Anticommuting sets for the XYZ model on an infinite stub chain

Each site has a spin ½ with Pauli matrices X, Y, Z, and a string is a product of these. H is the sum of h over all shifts of the site numbers by multiples of 3. Enclose the ground-state energy per cell, e₀, for
  (a) h = 2X₁X₂ + 2X₁X₃ + 2X₃X₄ + 2Y₁Y₂ + 2Y₁Y₃ + 2Y₃Y₄ + Z₁Z₂ + Z₁Z₃ + 2Z₃Z₄
  (b) h = −2X₁X₂ + X₁X₃ + X₃X₄ − 3Y₁Y₂ − 3Y₁Y₃ − Y₃Y₄ + Z₁Z₂ + Z₁Z₃ + Z₃Z₄
  (c) h = 2X₁X₂ + 2X₁X₃ + 3X₃X₄ + 2Y₁Y₂ + Y₁Y₃ + 2Y₃Y₄ + 2Z₁Z₂ + 4Z₁Z₃ + 2Z₃Z₄

Bounds are rounded outwards (lower ones down, upper ones up). Percentages come from the rounded numbers as printed.

(a) Giving each term its own lowest eigenvalue, e₀ ≥ −16. After averaging the state over shifts, a string and its shifts have the same mean. These terms anticommute:
  X₁X₂ with Y₁Y₃, Z₁Z₃
  X₁X₃ with Y₁Y₂, Y₃Y₄, Z₁Z₂, Z₃Z₄
  X₃X₄ with Y₁Y₃, Z₁Z₃, Y₄Y₅, Y₄Y₆, Z₄Z₅, Z₄Z₆
  Y₁Y₂ with Z₁Z₃
  Y₁Y₃ with Z₁Z₂, Z₃Z₄
  Y₃Y₄ with Z₁Z₃, X₄X₅, X₄X₆, Z₄Z₅, Z₄Z₆
  Z₃Z₄ with X₄X₅, X₄X₆, Y₄Y₅, Y₄Y₆
A sum Σ aP of mutually anticommuting strings squares to Σ a², so it is at least −√(Σ a²). Splitting the terms into such groups,
  2X₃X₄ + Z₄Z₅ + 2Y₄Y₆ ≥ −√(4 + 1 + 4) = −3
  2Z₃Z₄ + 2Y₄Y₅ + 2X₄X₆ ≥ −√(4 + 4 + 4) = −2√3
  2Y₃Y₄ + 2X₄X₅ + Z₄Z₆ ≥ −√(4 + 4 + 1) = −3
and e₀ ≥ −6 − 2√3 ≥ −9.4642.

Putting a = ⟨P⟩ gives Σ⟨P⟩² ≤ 1 on any such set. These inequalities can be added with weights, even where the sets overlap. The weighted sets
  6 × {Z₃Z₄, X₄X₆, Y₄Y₅}
  5 × {Y₃Y₄, X₄X₅, Z₄Z₆}
  5 × {X₃X₄, Y₄Y₆, Z₄Z₅}
  1 × {Z₃Z₄, X₄X₅, Y₄Y₆}
add up to 6⟨X₁X₂⟩² + 6⟨X₁X₃⟩² + 5⟨X₃X₄⟩² + 6⟨Y₁Y₂⟩² + 6⟨Y₁Y₃⟩² + 5⟨Y₃Y₄⟩² + 5⟨Z₁Z₂⟩² + 5⟨Z₁Z₃⟩² + 7⟨Z₃Z₄⟩² ≤ 17. By Cauchy–Schwarz, with each squared coupling divided by its coefficient in that sum,
  ⟨h⟩² ≤ 17·(4/6 + 4/6 + 4/5 + 4/6 + 4/6 + 4/5 + 1/5 + 1/5 + 4/7) = 1870/21,
so e₀ ≥ −9.4366.

For an upper bound, start from the uniform mixture with X₁X₂ = X₁X₃ = X₃X₄ = −1, repeated every three sites. With c = cos θ and s = sin θ, U = exp(iθG/2) has U†PU = cP + i·sPG if P anticommutes with G. Apply U, with all its repeats, in turn for
  G = Y₃Z₄X₅, c₁ = 4/5, s₁ = −3/5
  G = X₃Z₄Y₅, c₂ = 15/17, s₂ = −8/17
  G = Z₁X₂Y₃, c₃ = 24/25, s₃ = −7/25
Only products of the fixed strings have nonzero means in the starting state, so ⟨X₁X₂⟩ = −c₁c₃ = −96/125, ⟨X₁X₃⟩ = −c₁²c₂ = −48/85, ⟨X₃X₄⟩ = −c₂c₃² = −1728/2125, ⟨Y₁Y₂⟩ = s₂ = −8/17, ⟨Y₁Y₃⟩ = c₁s₃ = −28/125, ⟨Y₃Y₄⟩ = s₁c₃ = −72/125, ⟨Z₁Z₂⟩ = c₁s₂c₃ = −768/2125, ⟨Z₁Z₃⟩ = c₁c₂s₃ = −84/425, ⟨Z₃Z₄⟩ = s₁c₂c₃ = −216/425. This gives ⟨h⟩ = 2·(−96/125) + 2·(−48/85) + 2·(−1728/2125) + 2·(−8/17) + 2·(−28/125) + 2·(−72/125) − 768/2125 − 84/425 + 2·(−216/425) ≤ −8.4084.

Hence −9.4366 ≤ e₀ ≤ −8.4084, a gap of 12% of the trial energy's depth below the spectrum's mean (at 0). A ring of 12 sites gives −8.787 (uncertified).

(b) Term by term, e₀ ≥ −14. Grouping the terms,
  X₃X₄ − 3Y₄Y₅ + Z₄Z₆ ≥ −√(1 + 9 + 1) = −√11
  Z₃Z₄ − 2X₄X₅ − 3Y₄Y₆ ≥ −√(1 + 4 + 9) = −√14
  −Y₃Y₄ + Z₄Z₅ + X₄X₆ ≥ −√(1 + 1 + 1) = −√3
and e₀ ≥ −√3 − √11 − √14 ≥ −8.7904.

The weighted sets
  6 × {Z₃Z₄, X₄X₆, Y₄Y₅}
  3 × {X₃X₄, Y₄Y₅, Z₄Z₆}
  4 × {Y₃Y₄, X₄X₅, Z₄Z₆}
  5 × {X₃X₄, Y₄Y₆, Z₄Z₅}
  5 × {Z₃Z₄, X₄X₅, Y₄Y₆}
add up to 9⟨X₁X₂⟩² + 6⟨X₁X₃⟩² + 8⟨X₃X₄⟩² + 9⟨Y₁Y₂⟩² + 10⟨Y₁Y₃⟩² + 4⟨Y₃Y₄⟩² + 5⟨Z₁Z₂⟩² + 7⟨Z₁Z₃⟩² + 11⟨Z₃Z₄⟩² ≤ 23. By Cauchy–Schwarz,
  ⟨h⟩² ≤ 23·(4/9 + 1/6 + 1/8 + 9/9 + 9/10 + 1/4 + 1/5 + 1/7 + 1/11) = 2116621/27720,
so e₀ ≥ −8.7383.

For an upper bound, take these blocks side by side (unnormalized, with Z = 1 on ↑), repeated every three sites:
  i|↑↑⟩ + 2|↑↓⟩ + 2|↓↑⟩ − i|↓↓⟩ on sites 1 and 2, with ⟨X₁⟩ = ⟨Z₁⟩ = 0, ⟨Y₁⟩ = −4/5, ⟨X₁X₂⟩ = 3/5, ⟨Y₁Y₂⟩ = 1, ⟨Z₁Z₂⟩ = −3/5
  |↑⟩ − i|↓⟩ on site 3, with ⟨X₃⟩ = ⟨Z₃⟩ = 0, ⟨Y₃⟩ = −1
A term's mean is the product of its parts' means in the blocks. This gives ⟨h⟩ = −2·(3/5) − 3 − 3·(−4/5)·(−1) − (−1)·(−4/5) − 3/5 = −8.

Hence −8.7383 ≤ e₀ ≤ −8, a gap of 9.2% of the trial energy's depth below the spectrum's mean (at 0). A ring of 12 sites gives −8.063.

(c) Term by term, e₀ ≥ −20. Grouping the terms,
  3X₃X₄ + 2Y₄Y₅ + 4Z₄Z₆ ≥ −√(9 + 4 + 16) = −√29
  2Z₃Z₄ + 2X₄X₅ + Y₄Y₆ ≥ −√(4 + 4 + 1) = −3
  2Y₃Y₄ + 2Z₄Z₅ + 2X₄X₆ ≥ −√(4 + 4 + 4) = −2√3
and e₀ ≥ −3 − 2√3 − √29 ≥ −11.8493.

The weighted sets
  5 × {Z₃Z₄, X₄X₆, Y₄Y₅}
  1 × {Y₃Y₄, X₄X₆, Z₄Z₅}
  4 × {X₃X₄, Y₄Y₅, Z₄Z₆}
  6 × {Y₃Y₄, X₄X₅, Z₄Z₆}
  4 × {X₃X₄, Y₄Y₆, Z₄Z₅}
add up to 6⟨X₁X₂⟩² + 6⟨X₁X₃⟩² + 8⟨X₃X₄⟩² + 9⟨Y₁Y₂⟩² + 4⟨Y₁Y₃⟩² + 7⟨Y₃Y₄⟩² + 5⟨Z₁Z₂⟩² + 10⟨Z₁Z₃⟩² + 5⟨Z₃Z₄⟩² ≤ 20. By Cauchy–Schwarz,
  ⟨h⟩² ≤ 20·(4/6 + 4/6 + 9/8 + 4/9 + 1/4 + 4/7 + 4/5 + 16/10 + 4/5) = 17449/126,
so e₀ ≥ −11.7680.

For an upper bound, start from the uniform mixture with Z₁Z₂ = Z₁Z₃ = Z₃Z₄ = −1, repeated every three sites. Apply U, with all its repeats, in turn for
  G = X₃Y₄Z₅, c₁ = 15/17, s₁ = −8/17
  G = Z₃Y₄X₅, c₂ = 15/17, s₂ = −8/17
  G = Y₁Z₂X₃, c₃ = 24/25, s₃ = −7/25
Then ⟨X₁X₂⟩ = s₂ = −8/17, ⟨X₁X₃⟩ = c₁s₃ = −21/85, ⟨X₃X₄⟩ = s₁c₃ = −192/425, ⟨Y₁Y₂⟩ = c₁s₂c₃ = −576/1445, ⟨Y₁Y₃⟩ = c₁c₂s₃ = −63/289, ⟨Y₃Y₄⟩ = s₁c₂c₃ = −576/1445, ⟨Z₁Z₂⟩ = −c₁c₃ = −72/85, ⟨Z₁Z₃⟩ = −c₁²c₂ = −3375/4913, ⟨Z₃Z₄⟩ = −c₂c₃² = −1728/2125. This gives ⟨h⟩ = 2·(−8/17) + 2·(−21/85) + 3·(−192/425) + 2·(−576/1445) − 63/289 + 2·(−576/1445) + 2·(−72/85) + 4·(−3375/4913) + 2·(−1728/2125) ≤ −10.6713.

Hence −11.7680 ≤ e₀ ≤ −10.6713, a gap of 10% of the trial energy's depth below the spectrum's mean (at 0). A ring of 12 sites gives −10.975.